Temple's inequality for a quadratic-plus-sextic potential in three dimensions

A particle in three dimensions has H = −∇² + V with V = r⁶/20 + r²/4 (ħ²/2m = 1). E₀ is its lowest energy. Enclose E₀ from the mean and variance of H in simple states, with a proved bound on the next level.

Bounds are rounded outwards (lower ones down, upper ones up), and energy variances are rounded up. Gaps and percentages come from the rounded numbers as printed.

The ground state has no node, so work among radial states. Here ∇²ψ = ψ″ + 2ψ′/r, with weight r².

Let E₁ be the next level in this sector. The harmonic potential V₀ = r² has levels eₙ = 4n + 3. Since
  V − V₀ + 9/8 = r⁶/20 − 3r²/4 + 9/8 = (r² − 9/4)²(r²/20 + 71/320) + (1/320)(r² − 3/4)² ≥ 0
min–max gives E₁ ≥ 7 − 9/8 = 47/8.

If E₁ ≥ ρ, then (H − E₀)(H − ρ) ≥ 0, so a state of mean energy η < ρ and variance σ² gives Temple's bounds η − σ²/(ρ − η) ≤ E₀ ≤ η. Take ρ = 47/8.

For ψ = (1 + r²/3)φ with φ = e^(−3r²/4), (H − 2)ψ = (r⁸/60 + r⁶/20 − 2r⁴/3 + 5r²/6 + 1/2)φ. Averaging over the normalized φ², ⟨rⁿ⁺²⟩/⟨rⁿ⟩ = (n + 3)/3, so ⟨r²⟩ = 1, ⟨r⁴⟩ = 5/3, ⟨r⁶⟩ = 35/9, ⟨r⁸⟩ = 35/3, ⟨r¹⁰⟩ = 385/9, ⟨r¹²⟩ = 5005/27, ⟨r¹⁴⟩ = 25025/27 and ⟨r¹⁶⟩ = 425425/81. Then
  ‖ψ‖² = ⟨r⁴/9 + 2r²/3 + 1⟩ = 5/27 + 2/3 + 1 = 50/27
  (ψ, (H − 2)ψ) = ⟨r¹⁰/180 + r⁸/30 − 31r⁶/180 − 7r⁴/18 + r² + 1/2⟩ = 77/324 + 7/18 − 217/324 − 35/54 + 1 + 1/2 = 131/162
  ‖(H − 2)ψ‖² = ⟨r¹⁶/3600 + r¹⁴/600 − 71r¹²/3600 − 7r¹⁰/180 + 49r⁸/90 − 191r⁶/180 + r⁴/36 + 5r²/6 + 1/4⟩ = 17017/11664 + 1001/648 − 71071/19440 − 539/324 + 343/54 − 1337/324 + 5/108 + 5/6 + 1/4 = 30301/29160
so η = 2 + (131/162)/(50/27) = 731/300 and σ² = (30301/29160)/(50/27) − (131/300)² < 0.371. Thus E₀ ≥ 731/300 − 0.371/(47/8 − 731/300) > 2.328.

So 2.328 ≤ E₀ ≤ 2.437, a gap of 4.5% of the zero-point energy. Numerically (uncertified) E₀ ≈ 2.4175. On the same scale the lower bound misses it by 3.7%, and the upper by 0.81%. With the numerical E₁ ≈ 7.619 for ρ, this state would give about 2.3651 (uncertified).